Building a superpotential for the soft-core Coulomb potential, one function at a time

In the continuum in three dimensions, H = −½∇² + V(r) in atomic units, with V(r) = −1/√(r² + 900). Bound the lowest level E with ℓ = 0 and with ℓ = 1 by factorizing H. Errors are relative to the binding energy.

Bounds are rounded outwards (lower ones down, upper ones up). Errors come from the printed numbers, unless stated otherwise; those marked "under" are worst cases, rounded up.

For ℓ = 0 and any φ(r), let A = d/dr − 1/r + φ. On reduced radial functions H = ½A†A + L, where L = V + ½(φ′ + 2φ/r − φ²), so E ≥ inf L (Barta), as A†A ≥ 0. If the solution of Au = 0 has a finite norm and energy, it gives the upper bound ⟨L⟩. Maximizing inf L is a convex problem. Of 27 candidate terms, each step adds the one that does best and can be rounded and proved in interval arithmetic, with near ties going to the shorter formula. A few of the others, picked by rank, are compared with it, using unrounded and uncertified optima. The tables give each step's bounds, L at a few radii, and the time to round and prove the lower bound. Errors are measured from the middle of the node count's interval.

1. Alone, r/(2500 + r²) leaves an error of 0.29%. Using r e^(−0.0004r²) instead would make it 1.8 times as large, and using r e^(−0.02r) instead would make it 5.2 times as large. With φ = 12.9r/(2500 + r²), L = −1/√(900 + r²) + 19.35/(2500 + r²) − 96.105r²/(2500 + r²)² ≥ −0.025636, tightest at r ≈ 19. Here u = r (2500 + r²)^(−6.45).
2. Adding r e^(−0.0004r²) removes 60% of the error. That gain would be 76% as large with r/√(2500 + r²), under 1% with 1/√r and under 1% with a constant. With φ = 22.4r/(2500 + r²) − 0.00379r e^(−0.0004r²), L = −0.005685e^(−0.0004r²) + 0.000001516r²e^(−0.0004r²) − 0.00000718205r²e^(−0.0008r²) − 1/√(900 + r²) + 33.6/(2500 + r²) + 0.084896r²e^(−0.0004r²)/(2500 + r²) − 273.28r²/(2500 + r²)² ≥ −0.025592, tightest at r ≈ 16. Here u = r (2500 + r²)^(−11.2) exp(−4.7375e^(−0.0004r²)).
3. Adding r/√(2500 + r²) removes 57% of the error. That gain would be 77% as large with r e^(−0.0025r²), under 1% with 1/√r and under 1% with a constant. With φ = 19r/(2500 + r²) − 0.00301r e^(−0.0004r²) + 0.02913r/√(2500 + r²), φ′ = −19(50 + r)(r − 50)/(2500 + r²)² + 0.000002408(r² − 1250)e^(−0.0004r²) + 72.825/(2500 + r²)^(3/2) and L ≥ −0.025575, tightest at r ≈ 0 and 21.
4. Adding r e^(−0.0025r²) removes 93% of the error. That gain would be 98% as large with r/√(400 + r²). With φ = 6r/(2500 + r²) − 0.0003r e^(−0.0004r²) + 0.14156r/√(2500 + r²) + 0.000249r e^(−0.0025r²), φ′ = −6(50 + r)(r − 50)/(2500 + r²)² + 0.00000024(r² − 1250)e^(−0.0004r²) + 353.9/(2500 + r²)^(3/2) + 0.000001245(200 − r²)e^(−0.0025r²) and L ≥ −0.0255631, tightest at r ≈ 0, 17 and 34.
5. Adding r/√(400 + r²) removes 85% of the error. That gain would be 97% as large with r/(400 + r²). With φ = 9.3r/(2500 + r²) − 0.00109r e^(−0.0004r²) + 0.1123r/√(2500 + r²) + 0.00013253r e^(−0.0025r²) + 0.0034538r/√(400 + r²), φ′ = −9.3(50 + r)(r − 50)/(2500 + r²)² + 0.000000872(r² − 1250)e^(−0.0004r²) + 280.75/(2500 + r²)^(3/2) + 0.00000066265(200 − r²)e^(−0.0025r²) + 1.38152/(400 + r²)^(3/2) and L ≥ −0.02556236, tightest at r ≈ 11, 21 and 36.

A validated node count gives −0.0255622324 < E < −0.0255622323.
step | lower | error | upper | error | L(3) | L(9.2) | L(16) | L(25) | L(40) | time
1 | −0.025636 | 0.29% | −0.0255556 | 0.026% | −0.025593 | −0.025600 | −0.025630 | −0.025566 | −0.02443 | 30 ms
2 | −0.025592 | 0.12% | −0.02556180 | 0.0017% | −0.025579 | −0.025583 | −0.025592 | −0.025534 | −0.025260 | 70 ms
3 | −0.025575 | 0.050% | −0.025562192 | 0.00016% | −0.025572 | −0.025563 | −0.025568 | −0.025567 | −0.025439 | 80 ms
4 | −0.0255631 | 0.0034% | −0.0255622299 | 9.6×10⁻⁶% | −0.02556280 | −0.02556222 | −0.02556308 | −0.02556153 | −0.02555420 | 0.1 s
5 | −0.02556236 | 0.00050% | −0.02556223218 | under 9×10⁻⁷% | −0.02556171 | −0.02556233 | −0.02556230 | −0.02556225 | −0.02556158 | 0.2 s

Refitting without one term multiplies the final unrounded error by 16 (r/(2500 + r²)), 7.7 (r e^(−0.0004r²)), 54 (r/√(2500 + r²)), 9.1 (r e^(−0.0025r²)) and 7.2 (r/√(400 + r²)). At step 5 the dual optimum (uncertified), the lowest-energy distribution that these terms can't rule out, puts probabilities 0.45, 0.48 and 0.07 at r ≈ 9.8, 21 and 36. Its ⟨r⟩ ≈ 17.0 and ⟨V⟩ ≈ −0.0289 compare with the true 17.0 and −0.0289.

For ℓ = 1, L = V + ½(φ′ + 4φ/r − φ²).

1. Alone, r/(2500 + r²) leaves an error of 0.79%. Using r e^(−0.0004r²) instead would make it 2.1 times as large, and using r e^(−0.02r) instead would make it 2.4 times as large. With φ = 12r/(2500 + r²), L = −1/√(900 + r²) + 30/(2500 + r²) − 84r²/(2500 + r²)² ≥ −0.0214, tightest at r ≈ 23. Here u = r² (2500 + r²)⁻⁶.
2. Adding r e^(−0.01r) removes 92% of the error. That gain would be 82% as large with r e^(−0.0004r²). With φ = 5.5r/(2500 + r²) + 0.002841r e^(−0.01r), L = 0.0071025e^(−0.01r) − 0.000014205r e^(−0.01r) − 0.0000040356405r²e^(−0.02r) − 1/√(900 + r²) + 13.75/(2500 + r²) − 0.0156255r²e^(−0.01r)/(2500 + r²) − 20.625r²/(2500 + r²)² ≥ −0.021247, tightest at r ≈ 15 and 33. Here u = r² (2500 + r²)^(−2.75) exp(28.41e^(−0.01r) + 0.2841r e^(−0.01r)).
3. Adding r e^(−0.0004r²) removes 77% of the error. That gain would be 15% as large with r/√(400 + r²). With φ = 11.3r/(2500 + r²) + 0.001906r e^(−0.01r) − 0.0014406r e^(−0.0004r²), φ′ = −11.3(50 + r)(r − 50)/(2500 + r²)² + 0.00001906(100 − r)e^(−0.01r) + 0.00000115248(r² − 1250)e^(−0.0004r²) and L ≥ −0.0212362, tightest at r ≈ 19, 31 and 47.

A validated node count gives −0.0212328971 < E < −0.0212328970.
step | lower | error | upper | error | L(7) | L(16) | L(24) | L(33) | L(50) | time
1 | −0.0214 | 0.79% | −0.021204 | 0.14% | −0.02133 | −0.02136 | −0.02139 | −0.02117 | −0.01955 | 20 ms
2 | −0.021247 | 0.066% | −0.02123270 | 0.00093% | −0.021145 | −0.021246 | −0.021236 | −0.021246 | −0.021036 | 50 ms
3 | −0.0212362 | 0.016% | −0.0212328902 | 0.000032% | −0.0211510 | −0.0212347 | −0.0212358 | −0.0212361 | −0.0212355 | 0.1 s

At step 3 the dual optimum (uncertified), the lowest-energy distribution that these terms can't rule out, puts probabilities 0.634, 0.320 and 0.046 at r ≈ 19.0, 32.2 and 47.0. Its ⟨r⟩ ≈ 24.5 and ⟨V⟩ ≈ −0.0259 compare with the true 24.4 and −0.0260.

These factorizations alone put the excitation energy between 0.0043260 and 0.0043295.